One electron on the bare nuclei of C₃H₈Si (SMILES C=C(C)[SiH3])

The 12 nuclei of C₃H₈Si are fixed by this idealized Z-matrix, in bohr and degrees:
C1
C2 C1 2.55
C3 C2 2.85 C1 122
Si4 C2 3.55 C1 123 C3 180
H5 C1 2.05 C2 121 C3 0
H6 C1 2.05 C2 122 C3 180
H7 C3 2.05 C2 112 C1 0
H8 C3 2.05 C2 111 C1 −120
H9 C3 2.05 C2 111 C1 120
H10 Si4 2.8 C2 110 C1 0
H11 Si4 2.8 C2 109 C1 120
H12 Si4 2.8 C2 109 C1 −120
One nonrelativistic electron in ℝ³ has H = −½Δ − Σ Zᵢ/rᵢ in atomic units. We enclose the deepest levels of this ion, C₃H₈Si³⁹⁺.

Bounds are rounded outwards (lower ones down, upper ones up). Percentages come from the printed numbers.

Near a nucleus Z, the other 11 attract by Φ + U₁ + U₂ + …, where the multipole Uₗ has the angular mean square (Mₗrˡ)²/(2l+1), so M₁ is the field. Its 1s level should be near e = −Z²/2 − Φ. Distances are shown rounded, but all sums use them unrounded.
Si4: Φ = 6/5.38 + 6/3.55 + 6/5.41 + 1/7.29 + 1/5.71 + 1/7.24 + 2×1/5.81 + 3×1/2.8 ≈ 5.780, so e ≈ −103.780. The fields, 0.48 from C2, 0.21 from C1, 0.20 from C3, 0.13 from H10 and 7 more, combine to M₁ = 0.821; M₂ = 0.153 and M₃ = 0.072.

Cutting space into disjoint balls and their exterior, with Neumann conditions, lowers every level. For a nucleus alone in a ball of radius d, the slopes of hydrogen's regular s and p solutions at Zd give floors, in units of Z²: Si (d = 1) has its first two levels above −0.501×196 and −0.127×196; C (d = 0.7) has no level under −0.522×36; H (d = 0.6) has no level under −2.557. In Si4's ball the others attract by at most Σ Z/(distance − 1) ≈ 6/4.38 + 6/2.55 + 6/4.41 + 1/6.29 + 1/4.71 + 1/6.24 + 2×1/4.81 + 3×1/1.8, which rounds up to 7.7. The exterior's potential is harmonic, so it is lowest on some ball's surface. For each ball, here are that attraction, the floors under its first two levels, and the floor under the potential on its surface.
ball | others | first | second | surface
C1, C3 | 10.4 | −29.2 | – | −19.0
C2 | 13.2 | −32.0 | – | −21.8
Si4 | 7.7 | −105.9 | −32.6 | −21.7
H8 (the worst H) | 11.2 | −13.8 | – | −12.9
So at most one level lies under ρ = −32.6, set by Si4's second level, and the ground energy is at least −105.9, against −800 for the united atom. The balls tried give no ρ a full hartree above the 1s levels of C, so those aren't enclosed.

With that count, Temple's lower bound lies about σ²/(−32.6 − e) under the energy of a trial function with variance σ². A plain 1s has σ² ≈ M₁²/Z² + 9M₂²/2Z⁴ + 45M₃²/Z⁶. The factor 1 + Σ Uₗ(1/(lZ²) + r/((l+1)Z)), over l ≤ L, cancels those multipoles and gains about 9M₁²/4Z⁴ + 15M₂²/2Z⁶ + 525M₃²/8Z⁸.
Si4: σ² ≈ 0.821²/196 + 0.153²/8537 + 0.072²/167323 ≈ 0.0034, and with every remainder bounded it is at most 0.0035, costing 0.0035/71.2 = 4.9×10⁻⁵. Polarizing gains 3.9×10⁻⁵ + 2.3×10⁻⁸ + 2.3×10⁻¹⁰, and leaves σ² ≤ 3.0×10⁻⁶, 4.5×10⁻⁸, 1.2×10⁻⁸ for L = 1, 2, 3.

Temple's and Ritz's bounds take 0.1 s of interval arithmetic. The table has the level's enclosure without polarization, its widths before rounding as L grows, and the best enclosure.
level | near | L=0 | widths at L=1, 2, 3 | best | width/Φ
1 | Si4 | [−103.780442, −103.780392] | 4×10⁻⁸, 6×10⁻¹⁰, 2×10⁻¹⁰ | [−103.780432275, −103.780432274] | 2×10⁻⁸%

To more digits Si4's e is in [−103.7803928, −103.7803927], so level 1 lies between 3.94×10⁻⁵ and 3.96×10⁻⁵ below it. The balls' −105.9 was 2.0% too low.